The equation of state of the Hubbard model on the chain of corner-sharing tetrahedra

Spin-½ electrons move on an infinite one-dimensional lattice with sites A, B and C in each cell. Each cell's bonds, with the far end's cell offset in brackets, are of three types:
  α: A–B, A–C, B–A(1), C–A(1)
  β: B–C
  γ: A–A(1)
Coordination numbers are 6 for A, and 3 for B and C.

  H = −Σ_bonds t T_ij + Σ_sites U d_i,

with T_ij = Σ_σ (c†_iσ c_jσ + h.c.), n_i = n_i↑ + n_i↓ and d_i = n_i↑ n_i↓. Here t = 1 and U = 8. Let e(n) be the ground-state energy per site at n electrons per site. What do bounds on it prove about the chemical potential, the charge gap at n = 2/3 and phase separation?

Bounds are rounded outwards (lower ones down, upper ones up), the lines' intercepts down and trial values Φ up. Percentages come from the printed numbers.

Lower bounds come from Anderson's argument. In a symmetry-averaged state equivalent terms have equal means, so one cell of H − μ Σ n_i has the same mean as any cluster operator h with the same total coefficient for each type of term. That mean is at least the lowest level of h over all particle numbers. The equivalent sites are B ~ C. The coefficients are optimized on the sites A0 B0 C0 A1, and then on A0 B0 C0 A1 B1 C1 A2 B2, there with T_ij and S_i·S_j allowed on further pairs (S_i the spin at i), in 25 s a point. Sites are named by position, so B1 is site B of cell 1. Upper bounds are from matrix-product states of bond dimension up to 56. The gap between the two is given relative to the energy that the upper bound gains over uncorrelated sites, filled at random so as to minimize just the on-site terms.

At n = 2/3, with sites numbered from 1 as listed, the coefficients on four sites, at μ = 2.07, round to
  h = −4(T_12 + T_13 + T_24 + T_34)/4 − T_23 − T_14 + 8(d_1 + d_4)/2 + 16(d_2 + d_3)/2 − 2.07(n_1 + n_4)/2 − 4.14(n_2 + n_3)/2.
With 0, 1, 2, … electrons the lowest levels are about 0.00, −4.62, −8.253, −8.255, −7.91, −5.25, −1.29, 4.65, 11.58. The proved minimum gives e ≥ [−8.2553 + 2.07 × 2]/3 ≥ −1.372.

The table's other lower bounds, including all those on 8 sites, come from separate certificates that are not shown. Unless stated otherwise, what follows uses the better lower bound in each row. Each certificate holds at every density, as a line of slope μ below e(n).
n | lower bound, 4 sites | lower bound, 8 sites | upper bound | uncorrelated sites | gap | the better bound's line
1/6 | −0.729 | −0.698 | −0.662 | 0 | 5.4% | −0.083 − 3.694n
1/3 | −1.298 | −1.155 | −1.091 | 0 | 5.9% | −0.605 − 1.65n
1/2 | −1.703 | −1.304 | −1.267 | 0 | 2.9% | −1.182 − 0.245n
2/3 | −1.372 | −1.275 | −1.261 | 0 | 1.1% | −2.189 + 1.371n
5/6 | −1.012 | −0.904 | −0.868 | 0 | 4.1% | −2.824 + 2.304n
1 | −0.568 | −0.442 | −0.408 | 0 | 8.3% | −4.613 + 4.171n
4/3 | 1.744 | 1.788 | 1.793 | 2.667 | 0.57% | −10.08 + 8.901n
5/3 | 4.771 | 4.788 | 4.793 | 5.333 | 0.93% | −10.212 + 9n
11/6 | 6.333 | 6.356 | 6.365 | 6.667 | 3.0% | −11.1 + 9.521n
Exactly, e(0) = 0 and e(2) = 8.

Since e is convex, its slopes on either side of n lie between those of any chords to a lower and a higher density. The best chords give:
  n = 1/6: μ ≥ (−0.698 − 0)/(1/6) ≥ −4.19 and μ ≤ (−1.091 + 0.698)/(1/6) ≤ −2.35
  n = 1/3: μ ≥ (−1.155 + 0.662)/(1/6) ≥ −2.96 and μ ≤ (−1.267 + 1.155)/(1/6) ≤ −0.67
  n = 1/2: μ ≥ (−1.304 + 1.091)/(1/6) ≥ −1.28 and μ ≤ (−1.261 + 1.304)/(1/6) ≤ 0.26
  n = 2/3: μ ≥ (−1.275 + 1.267)/(1/6) ≥ −0.05 and μ ≤ (−0.868 + 1.275)/(1/6) ≤ 2.45
  n = 5/6: μ ≥ (−0.904 + 1.261)/(1/6) ≥ 2.14 and μ ≤ (−0.408 + 0.904)/(1/6) ≤ 2.98
  n = 1: μ ≥ (−0.442 + 0.868)/(1/6) ≥ 2.55 and μ ≤ (1.793 + 0.442)/(1/3) ≤ 6.71
  n = 4/3: μ ≥ (1.788 + 0.408)/(1/3) ≥ 6.58 and μ ≤ (4.793 − 1.788)/(1/3) ≤ 9.02
  n = 5/3: μ ≥ (4.788 − 1.793)/(1/3) ≥ 8.98 and μ ≤ (6.365 − 4.788)/(1/6) ≤ 9.47
  n = 11/6: μ ≥ (6.356 − 4.793)/(1/6) ≥ 9.37 and μ ≤ (8 − 6.356)/(1/6) ≤ 9.87
The charge gap at n = 2/3, the jump of the slope, is at most 2.45 + 0.05 = 2.5. Chords cannot show that it is positive.

If two densities coexist, e is linear between them. That rules out these pairs, and any that enclose them:
  0 and 1/3: mixed with weights 1/2 and 1/2, they have energy at least −0.578, but e(1/6) ≤ −0.662;
  1/6 and 1/2: mixed with weights 1/2 and 1/2, they have energy at least −1.001, but e(1/3) ≤ −1.091;
  1/3 and 2/3: mixed with weights 1/2 and 1/2, they have energy at least −1.215, but e(1/2) ≤ −1.267;
  1/2 and 5/6: mixed with weights 1/2 and 1/2, they have energy at least −1.104, but e(2/3) ≤ −1.261;
  2/3 and 1: mixed with weights 1/2 and 1/2, they have energy at least −0.859, but e(5/6) ≤ −0.868;
  5/6 and 4/3: mixed with weights 2/3 and 1/3, they have energy at least −0.007, but e(1) ≤ −0.408;
  1 and 5/3: mixed with weights 1/2 and 1/2, they have energy at least 2.173, but e(4/3) ≤ 1.793;
  4/3 and 11/6: mixed with weights 1/3 and 2/3, they have energy at least 4.833, but e(5/3) ≤ 4.793;
  5/3 and 2: mixed with weights 1/2 and 1/2, they have energy at least 6.394, but e(11/6) ≤ 6.365.

At a given μ the density minimizes e − μn. A line a + sn and a trial value Φ of e − μn then require a + (s − μ)n ≤ Φ.
  At μ = −1 the state with n = 1/2 reaches −0.767, so n ≥ (−0.767 + 0.083)/(−3.694 + 1) ≥ 0.25 and n ≤ (−0.767 + 1.182)/(−0.245 + 1) ≤ 0.55.
  At μ = 1.5 the state with n = 2/3 reaches −2.261, so n ≥ (−2.261 + 1.182)/(−0.245 − 1.5) ≥ 0.61 and n ≤ (−2.261 + 2.824)/(2.304 − 1.5) ≤ 0.71.
  At μ = 4 the state with n = 1 reaches −4.408, so n ≥ (−4.408 + 2.824)/(2.304 − 4) ≥ 0.93 and n ≤ (−4.408 + 10.080)/(8.901 − 4) ≤ 1.16.
  At μ = 7 the state with n = 4/3 reaches −7.540, so n ≥ (−7.540 + 4.613)/(4.171 − 7) ≥ 1.03 and n ≤ (−7.540 + 10.212)/(9 − 7) ≤ 1.34.